Seven pairs in 14 levels with a shell gap, with a repulsion that is offset near the Fermi level

A grain has 14 twofold levels at ε₁, …, ε₁₄ = 0, 1, 2, 3, 4, 5, 6, 9, 10, 11, 12, 13, 14, 15. With b_i† creating a pair in level i and n_i = b_i†b_i = 0 or 1, H = Σ 2ε_i n_i − Σ G_ij b_i†b_j, where G_ij = 0.5 if both i and j lie in 6…9, and −0.5 otherwise. Bound the lowest energy E of 14 electrons that are all paired (3,432 states).

Bounds are rounded outwards (lower ones down, upper ones up). Gaps come from the printed numbers.

The best single filling of seven levels gives E ≤ 42 + 1.5 = 43.5. Second-order perturbation theory lowers that by 0.5²/6 + 0.5²/8 + 0.5²/8 + 0.5²/9 + … (49 terms) ≈ 0.773, to 42.727, which the bounds below show to be under E. ⟨H⟩ is linear in the positive matrix P_ij = ⟨b_i†b_j⟩ of trace 7, and a single pair's energies are ≥ 0.26, 2.29, 4.30, 6.28, …, so E ≥ 7·0.26 = 1.82. Yang's cap of 7·8/14 = 4 on P's eigenvalues gives E ≥ 4·0.26 + 3·2.29 ≥ 7.91.

Projected BCS gives E ≤ 43.1081 and diagonalization gives E ≤ 42.7488, a gain of 0.7512 on the single filling, and gaps are shares of that. Minimizing ⟨H⟩ under more and more conditions that every state obeys (⪰ 0 marks a Gram matrix) gives lower bounds:
(1) P ⪰ 0, ⟨n_i⟩ ≤ 1 and Σ⟨n_i⟩ = 7 (105 moments, 30 ms): E ≥ 36.9299, gap 775%. This optimum has |P(6,7)| = 0.93, above √((1 − ⟨n₆⟩)(1 − ⟨n₇⟩)) = √((1 − 1.00)(1 − 0.87)), which (2) forbids.
(2) Holes, ⟨b_i b_j†⟩ ⪰ 0 (105 moments, 40 ms): E ≥ 42.7334, gap 2.1%.
(3) Positive density matrices for all 91 sets of two levels (196 moments, 0.2 s): E ≥ 42.7334, no gain to these digits.
(4) ⟨n_i n_j⟩ ⪰ 0 and Σ_j ⟨n_i n_j⟩ = 7⟨n_i⟩ (196 moments, 0.2 s): E ≥ 42.7334, no gain to these digits.
(5) The 28 matrices ⟨m b_i†b_j + (1 − m) b_j b_i†⟩ ⪰ 0, with m = n_k or 1 − n_k and i, j ≠ k (196 moments, 0.4 s): E ≥ 42.7334, no gain to these digits.
(6) Both halves of (5) separately, with Σ_(k≠i,j) ⟨n_k b_i†b_j⟩ = 6 P_ij for i ≠ j (1,288 moments, 2 s): E ≥ 42.7406, gap 1.1%.
At (5), dropping (2) gives 42.6920, (3) gives 42.7334 and (4) gives 42.7334.

Some of the moments at some of these optima (uncertified), beside the trial states':
optimum | (1) | (2) | (4) | (6) | projected BCS | diagonalization
⟨n₁⟩ | 1.00 | 1.00 | 1.00 | 1.00 | 1.00 | 1.00
⟨n₄⟩ | 1.00 | 0.99 | 0.99 | 0.99 | 1.00 | 0.99
⟨n₅⟩ | 1.00 | 0.99 | 0.99 | 0.99 | 1.00 | 0.99
⟨n₆⟩ | 1.00 | 0.98 | 0.98 | 0.98 | 1.00 | 0.98
⟨n₇⟩ | 0.87 | 0.97 | 0.97 | 0.97 | 1.00 | 0.97
⟨n₈⟩ | 0.08 | 0.03 | 0.03 | 0.03 | 0.003 | 0.03
⟨n₉⟩ | 0.05 | 0.02 | 0.02 | 0.02 | 0.002 | 0.02
⟨n₁₀⟩ | 0.00 | 0.01 | 0.01 | 0.01 | 0.003 | 0.01
⟨n₁₁⟩ | 0.00 | 0.005 | 0.005 | 0.004 | 0.003 | 0.004
⟨n₁₄⟩ | 0.00 | 0.002 | 0.002 | 0.002 | 0.002 | 0.002
P(7,1) | −0.51 | −0.004 | −0.004 | −0.003 | 0.001 | −0.003
P(7,6) | 0.93 | 0.03 | 0.03 | 0.02 | 0.0008 | 0.02
P(7,8) | 0.26 | 0.13 | 0.13 | 0.12 | −0.01 | 0.12
P(7,9) | 0.21 | 0.10 | 0.10 | 0.09 | −0.01 | 0.09
P(7,14) | 0.00 | −0.03 | −0.03 | −0.03 | −0.01 | −0.03
P's top eigenvalue | 3.20 | 1.07 | 1.07 | 1.07 | 1.03 | 1.07

So E is 42.7406 to 42.7488, with the lower bound from step (6), whose own certificate isn't printed. Other sectors are bounded by separate runs of step (6) and of the trial states. With levels 7 and 8 blocked by single electrons (energy 6 + 9) and six pairs in the rest, the total is 46.5950 to 46.5963. Breaking that pair changes the energy by 3.8462 to 3.8557, against 3 without interaction. With levels 6 and 8 blocked by single electrons (energy 5 + 9) and six pairs in the rest, the total is 47.5775 to 47.5789. Breaking that pair changes the energy by 4.8287 to 4.8383, against 4 without interaction.